Weighted Anderson clusters for a spin-(½, 5/2, ½) Heisenberg strip with three sites, one triangle and one square per cell

Each cell n ∈ ℤ has spins aₙ, bₙ and cₙ of lengths ½, 5/2 and ½ (ħ = 1), and

H = Σₙ [aₙ·bₙ + aₙ·cₙ + cₙ·aₙ₊₁ + 0.75 aₙ·aₙ₊₁ + bₙ·bₙ₊₁].

Bound the ground-state energy per cell, e, by sharing each coupling among its copies in a finite cluster, equally and then optimally.

Gaps come from the printed, rounded bounds.

If the translates of K add up to H, then e is at least K's lowest level. All bounds are verified and rounded outwards. On the consecutive sites a₁, b₁, c₁, a₂, b₂ (written a₁…b₂), equal shares give

K = (1/2) (a₁·b₁ + a₂·b₂) + a₁·c₁ + c₁·a₂ + (3/4) a₁·a₂ + b₁·b₂.

The lowest sectors of K begin at −10.3713 for total spin ½ (6 multiplets), −9.374 for 3/2 (8), −7.605 for 5/2 (8) and −5.025 for 7/2 (8). So e ≥ −10.372.

On a₁…a₃, equal shares give

K = (1/2) (a₁·b₁ + a₂·b₂ + a₁·c₁ + a₂·c₂ + c₁·a₂ + c₂·a₃) + (3/8) (a₁·a₂ + a₂·a₃) + b₁·b₂.

The lowest sectors of K begin at −10.537 for total spin ½ (20 multiplets), −10.152 for 3/2 (30), −9.168 for 5/2 (32) and −7.467 for 7/2 (31). So e ≥ −10.537.

The lowest multiplet has ⟨a₁·c₁⟩ = −0.049 and ⟨a₂·c₂⟩ = −0.045; ⟨c₁·a₂⟩ = −0.05 and ⟨c₂·a₃⟩ = −0.75; ⟨a₁·a₂⟩ = −0.37 and ⟨a₂·a₃⟩ = 0.04. To first order, moving part of a positive coupling to a copy with a higher mean raises the level, though the joint optimum need not follow this for every copy. Optimizing and rounding gives

K = 0.36 a₁·b₁ + 0.64 a₂·b₂ + 0.6 a₁·c₁ + 0.4 a₂·c₂ + 0.86 c₁·a₂ + 0.14 c₂·a₃ + 0.22 a₁·a₂ + 0.53 a₂·a₃ + b₁·b₂.

The lowest sectors of K begin at −10.25903 for total spin ½, −10.258 for 3/2, −9.296 for 5/2 and −7.596 for 7/2. So e ≥ −10.260. This cluster's −10.259 in the table below uses the shares before rounding.

Matrix-product states of bond dimension χ give e ≤ −8.550 (χ = 2), −8.756 (χ = 4), −8.838 (χ = 8), −8.866 (χ = 16), −8.877 (χ = 32) and −8.880 (χ = 48). For 8 of the 14 clusters tried, picked by their results, the table has the lower bound with equal shares, that level's total spin, and the bound with optimized shares. A gap is the distance to −8.880 as a fraction of |e| ≈ 8.880.

cluster | spins | states | equal shares | total spin | gap | optimized | gap | time
a₁…b₂ | 5 | 288 | −10.372 | ½ | 17% | −10.372 | 17% | 0.01 s
a₁…c₂ | 6 | 576 | −10.488 | 1 | 18% | −10.366 | 17% | 0.04 s
a₁…a₃ | 7 | 1152 | −10.537 | ½ | 19% | −10.259 | 16% | 0.08 s
c₁…c₃ | 7 | 1152 | −10.507 | ½ | 18% | −10.364 | 17% | 0.04 s
b₁…b₃ | 7 | 3456 | −9.594 | 3/2 | 8.0% | −9.292 | 4.6% | 0.09 s
a₁…b₃ | 8 | 6912 | −9.351 | 2 | 5.3% | −9.266 | 4.3% | 0.2 s
a₁…c₃ | 9 | 13824 | −9.447 | 5/2 | 6.4% | −9.266 | 4.3% | 0.7 s
a₁…a₄ | 10 | 27648 | −9.438 | 2 | 6.3% | −9.248 | 4.1% | 2 s

So −9.248 ≤ e ≤ −8.880. The lower bound comes from the row a₁…a₄, whose shares are listed below. The cluster c₁…c₃, which cuts a₁·c₁, a₁·a₂, b₁·b₂ on the left and c₃·a₄, a₃·a₄, b₃·b₄ on the right, leaves an optimized gap of 1.484, which is 3.6 times the 0.412 of b₁…b₃, which cuts a₁·b₁, a₁·c₁, a₁·a₂, b₀·b₁ on the left and a₃·c₃, a₃·a₄, b₃·b₄ on the right.

On a₁…a₄, the rounded shares below, listed from left to right, prove e ≥ −9.248. At the optimum, some state of the lowest level gives all copies of a term one mean. The means are uncertified.

term | copies' means at equal shares | new shares | common mean at the optimum | trial state
aₙ·bₙ | −1.63, −1.16, −1.62 | 0.12, 0.58, 0.3 | −1.403 | −1.421
aₙ·cₙ | −0.02, −0.27, −0.06 | 0.29, 0.52, 0.19 | −0.087 | −0.126
cₙ·aₙ₊₁ | −0.27, −0.01, −0.74 | 0.32, 0.58, 0.1 | −0.225 | −0.124
aₙ·aₙ₊₁ | −0.23, −0.23, 0.05 | 0.16, 0.32, 0.27 | −0.216 | −0.232
bₙ·bₙ₊₁ | −7.41, −7.41 | 0.49, 0.51 | −7.370 | −7.035

With coupling J on aₙ·bₙ, aₙ·cₙ, cₙ·aₙ₊₁ and bₙ·bₙ₊₁, the cluster a₁…a₃ has these rounded best shares. The upper bounds use χ ≤ 16.

J | equal-share bound | shares of aₙ·bₙ | aₙ·cₙ | cₙ·aₙ₊₁ | aₙ·aₙ₊₁ | e ≥ | e ≤
0.25 | −2.800 | 0.04, 0.21 | 0.1, 0.15 | 0.18, 0.07 | 0.36, 0.39 | −2.759 | −2.392
0.5 | −5.349 | 0.2, 0.3 | 0.3, 0.2 | 0.4, 0.1 | 0.3, 0.45 | −5.249 | −4.534
1.5 | −15.749 | 0.6, 0.9 | 0.9, 0.6 | 1.3, 0.2 | 0.1, 0.65 | −15.310 | −13.219
2 | −20.966 | 0.75, 1.25 | 1.25, 0.75 | 1.75, 0.25 | 0, 0.75 | −20.362 | −17.578